Squares of differential operators for a quartic dispersion

(a) On the line, with p = −i d/dx, let H = p⁴ + 2px²p − 2p² + 4x⁴ + x². Enclose E₀, the infimum of ⟨H⟩.
(b) As in (a), with H = p⁴ + 2px²p − 2p² + 4x⁴ + 3x².
(c) As in (a), with H = p⁴ + 2px²p − 2p² + 4x⁴ + 4x².

Bounds are rounded outwards (lower ones down, upper ones up). Gaps and percentages come from the rounded numbers as printed.

(a) H is real, so take ψ real. Products are reduced by parts: ∫fψψ′ = −½∫f′ψ², ∫fψ′ψ″ = −½∫f′ψ′² and ∫fψψ″ = ∫(½f″ψ² − fψ′²).

The squares
  ‖ψ″ − x²ψ + (7/5)ψ‖² = ⟨p⁴ + 2px²p − (14/5)p² + x⁴ − (14/5)x² − 1/25⟩
  3‖x²ψ − (1/5)ψ‖² = ⟨3x⁴ − (6/5)x² + 3/25⟩
  (4/5)‖ψ′ + (5/2)xψ‖² = ⟨(4/5)p² + 5x² − 2⟩
add up to ⟨H − 48/25⟩, so E₀ ≥ 48/25 = 1.92.

Mixing xψ′ into the squares does better:
  ‖ψ″ + 2x²ψ + (39/16)xψ′ + (3/2)ψ‖² = ⟨p⁴ + (497/256)px²p − (87/16)p² + 4x⁴ − (69/8)x² + 83/32⟩
  (15/256)‖xψ′ + (8/15)ψ‖² = ⟨(15/256)px²p − 7/480⟩
  (55/16)‖ψ′ + (92/55)xψ‖² = ⟨(55/16)p² + (529/55)x² − 23/4⟩
  (3/440)‖xψ‖² = ⟨(3/440)x²⟩
These add up to ⟨H − 761/240⟩, so E₀ ≥ 761/240 > 3.170.

The state e^(−5x²/6) has ⟨p⁴⟩ = 25/12, ⟨px²p⟩ = 3/4, ⟨p²⟩ = 5/6, ⟨x⁴⟩ = 27/100 and ⟨x²⟩ = 3/10, so E₀ ≤ 25/12 + 3/2 − 5/3 + 27/25 + 3/10 = 989/300 < 3.297.

So 3.170 ≤ E₀ ≤ 3.297, a gap of 3.9% of the height above the least value of H's Weyl symbol (3.24). Numerically (uncertified) E₀ ≈ 3.2404. On the same scale the lower bounds 1.920 and 3.170 miss it by 41% and 2.2%, and the upper by 1.7%.

(b) The squares
  ‖ψ″ − x²ψ + (3/2)ψ‖² = ⟨p⁴ + 2px²p − 3p² + x⁴ − 3x² + 1/4⟩
  3‖x²ψ − (2/9)ψ‖² = ⟨3x⁴ − (4/3)x² + 4/27⟩
  ‖ψ′ + (8/3)xψ‖² = ⟨p² + (64/9)x² − 8/3⟩
  (2/9)‖xψ‖² = ⟨(2/9)x²⟩
add up to ⟨H − 245/108⟩, so E₀ ≥ 245/108 > 2.268.

Mixing xψ′ into the squares does better:
  ‖ψ″ + 2x²ψ + (61/25)xψ′ + (39/25)ψ‖² = ⟨p⁴ + (1221/625)px²p − (139/25)p² + 4x⁴ − (42/5)x² + 1642/625⟩
  (29/625)‖xψ′ + (21/29)ψ‖² = ⟨(29/625)px²p − 168/18125⟩
  (89/25)‖ψ′ + (159/89)xψ‖² = ⟨(89/25)p² + (25281/2225)x² − 159/25⟩
  (84/2225)‖xψ‖² = ⟨(84/2225)x²⟩
These add up to ⟨H − 2713/725⟩, so E₀ ≥ 2713/725 > 3.742.

The state e^(−5x²/6) has ⟨p⁴⟩ = 25/12, ⟨px²p⟩ = 3/4, ⟨p²⟩ = 5/6, ⟨x⁴⟩ = 27/100 and ⟨x²⟩ = 3/10, so E₀ ≤ 25/12 + 3/2 − 5/3 + 27/25 + 9/10 = 1169/300 < 3.897.

So 3.742 ≤ E₀ ≤ 3.897, a gap of 4.1% of the height above the least value of H's Weyl symbol (3.82). Numerically (uncertified) E₀ ≈ 3.8220. On the same scale the lower bounds 2.268 and 3.742 miss it by 41% and 2.1%, and the upper by 2.0%.

(c) The squares
  ‖ψ″ − x²ψ + (3/2)ψ‖² = ⟨p⁴ + 2px²p − 3p² + x⁴ − 3x² + 1/4⟩
  3‖x²ψ − (1/3)ψ‖² = ⟨3x⁴ − 2x² + 1/3⟩
  ‖ψ′ + 3xψ‖² = ⟨p² + 9x² − 3⟩
add up to ⟨H − 29/12⟩, so E₀ ≥ 29/12 > 2.41.

The state e^(−5x²/6) has ⟨p⁴⟩ = 25/12, ⟨px²p⟩ = 3/4, ⟨p²⟩ = 5/6, ⟨x⁴⟩ = 27/100 and ⟨x²⟩ = 3/10, so E₀ ≤ 25/12 + 3/2 − 5/3 + 27/25 + 6/5 = 1259/300 < 4.20.

The state (1 − x²/6)e^(−2x²/3) has ⟨p⁴⟩ = 1484/681, ⟨px²p⟩ = 705/908, ⟨p²⟩ = 590/681, ⟨x⁴⟩ = 3537/14528 and ⟨x²⟩ = 525/1816, so E₀ ≤ 1484/681 + 705/454 − 1180/681 + 3537/3632 + 525/454 = 44995/10896 < 4.13.

So 2.41 ≤ E₀ ≤ 4.13, a gap of 42% of the height above the least value of H's Weyl symbol (4.10). Numerically (uncertified) E₀ ≈ 4.102. On the same scale the lower bound misses it by 41%, and the upper bounds 4.20 and 4.13 by 2.4% and 0.68%.